Replacing the long-range repulsion in a C₁₂H₁₂ hydrocarbon with one square by a short-range lower bound

The molecule is C₁₂H₁₂, with the SMILES C=CC1=CC(=C)C1=C(C=C)C=C. Its 12 carbons, numbered in that order, have one π orbital each, and the 12 bonds are 1–2–3–4–5–6, 7–8–9–10, 11–12, 3–7, 5–7 and 8–11. The Hamiltonian is H = −t Σ hᵢⱼ + U Σ nᵢ↑nᵢ↓ + Σ Vᵢⱼ(nᵢ − 1)(nⱼ − 1), where hᵢⱼ = Σσ (c†ᵢσ cⱼσ + h.c.) hops along a bond. Here t = 2.4 eV and U = 11.26 eV. The geometry is idealized as flat, with bonds of 1.4 Å, regular rings, radial bonds from the rings and 120° angles in the chains; 1–2–3–7, 3–7–8–9, 7–8–9–10 and 7–8–11–12 are trans. The last sum has each pair of atoms once. At r Å apart, Vᵢⱼ is Ohno's form U/√(1 + (Ur/14.4)²) rounded to 0.01 eV, which at the shortest distances gives 7.59 eV at 1.40 Å, 6.11 eV at 1.98 Å and 5.25 eV at 2.425 Å.

E₀ is the lowest energy of this finite Pariser–Parr–Pople model with 12 π electrons. How much of the repulsion can a short-range model keep, while staying below it as an operator?

Bounds are rounded outwards (lower ones down, upper ones up), and the uniform repulsion W is rounded down. Errors come from the printed numbers.

Up to one-body terms the repulsion is ½Σᵢⱼ Vᵢⱼnᵢnⱼ, with Vᵢᵢ = U. Some of its rows are:
atom 1: 11.26, 7.59, 5.25, 4.30, 3.24, 2.50, 3.60, 2.93, 2.32, 1.98, 2.96, 2.35
atom 2: 7.59, 11.26, 7.59, 4.99, 3.98, 2.91, 4.99, 3.98, 2.93, 2.44, 4.06, 2.99
atom 3: 5.25, 7.59, 11.26, 7.59, 6.11, 3.98, 7.59, 4.99, 3.60, 2.79, 4.30, 3.08
atom 4: 4.30, 4.99, 7.59, 11.26, 7.59, 4.99, 6.11, 3.98, 3.24, 2.50, 3.24, 2.50
atom 5: 3.24, 3.98, 6.11, 7.59, 11.26, 7.59, 7.59, 4.99, 4.30, 3.08, 3.60, 2.79
atom 6: 2.50, 2.91, 3.98, 4.99, 7.59, 11.26, 4.99, 3.98, 4.06, 2.99, 2.93, 2.44

Put xᵢ = nᵢ − 1, so that Σxᵢ = 0; all eigenvalues below are on such neutral vectors. If V − W is positive semidefinite on them, dropping ½x·(V − W)x can only lower the energy. This is Onsager's argument, and it leaves the repulsion W and a one-body potential. The simpler model's ground state, tried in the full H, also gives an upper bound. A uniform on-site W can be as large as V's least eigenvalue, 1.629 eV, whose charge pattern is (0.08, −0.19, 0.43, −0.28, 0.40, −0.11, −0.53, 0.42, −0.17, 0.06, −0.17, 0.05). With W = 1.62 eV, the dropped term's mean in H's numerical ground state is spread over V's eigenvectors as follows.

eigenvalue v | ⟨x²⟩ along it | ½(v − 1.62)⟨x²⟩
1.629 | 0.6716 | 0.003
2.153 | 0.5961 | 0.159
2.604 | 0.5595 | 0.275
3.060 | 0.6371 | 0.459
3.708 | 0.4891 | 0.511
4.247 | 0.4938 | 0.649
6.311 | 0.2780 | 0.652
8.048 | 0.1559 | 0.501
9.063 | 0.1427 | 0.531
13.768 | 0.0858 | 0.521
19.345 | 0.0573 | 0.508

A small semidefinite program then chooses, for each of three ranges, a W that is positive semidefinite on neutral vectors and makes that mean nearly least, and V − W ⪰ 0 is checked exactly after rounding. The longest-ranged W is not shown. The table has each entry where some W isn't 0.

atom or pair | V | W on-site | W up to one bond
1 | 11.26 | 3.76 | 6.19
2 | 11.26 | 2.19 | 4.93
3 | 11.26 | 0.41 | 3.48
4 | 11.26 | 3.38 | 4.58
5 | 11.26 | 0.02 | 3.81
6 | 11.26 | 5.84 | 6.04
7 | 11.26 | 2.07 | 3.32
8 | 11.26 | 0.94 | 4.07
9 | 11.26 | 2.32 | 4.95
10 | 11.26 | 3.73 | 5.86
11 | 11.26 | 2.59 | 5.54
12 | 11.26 | 3.33 | 5.42
1–2 | 7.59 | 0 | 2.19
2–3 | 7.59 | 0 | 1.30
3–4 | 7.59 | 0 | 1.09
3–7 | 7.59 | 0 | 0.77
4–5 | 7.59 | 0 | 1.00
5–6 | 7.59 | 0 | 1.87
5–7 | 7.59 | 0 | 0.69
7–8 | 7.59 | 0 | 1.09
8–9 | 7.59 | 0 | 1.23
8–11 | 7.59 | 0 | 1.50
9–10 | 7.59 | 0 | 2.42
11–12 | 7.59 | 0 | 2.49

Each interacting model's energy is certified by Barta's inequality in Lieb's cone of spin-reflection-positive states, in about 15 s. The best determinant found, which breaks spin symmetry with |n↑ − n↓| up to 0.57, gives −22.949 eV, which is 1.943 eV above the last row's upper bound. Errors are measured from that bound, as shares of this correlation energy.

W | largest eigenvalue of V − W | dropped term's mean in H's state | Σ⟨nᵢ↑nᵢ↓⟩ in the simpler model | E₀ ≥ | E₀ ≤ | lower bound's error
none (Hartree) | 19.35 | 8.143 | 3.00 | −35.208 | −22.242 | 531%
uniform on-site | 17.73 | 4.769 | 2.63 | −30.647 | −23.556 | 296%
on-site | 16.87 | 3.092 | 2.37 | −28.589 | −24.076 | 190%
up to one bond | 11.71 | 1.578 | 2.28 | −26.657 | −24.659 | 91%
up to two bonds | 8.86 | 0.799 | 2.17 | −25.749 | −24.824 | 44%
all of V | 0.00 | 0.000 | 2.08 | −24.893 | −24.892 | –

Cutting V off in the fluctuations x, while keeping the one-body potential, isn't safe. Taking U alone or U and the bonds' Vᵢⱼ as W leaves least eigenvalues of −9.63 and −10.80 eV in V − W, and gives energies of about −14.410 and −35.232 eV, the first of which is above E₀.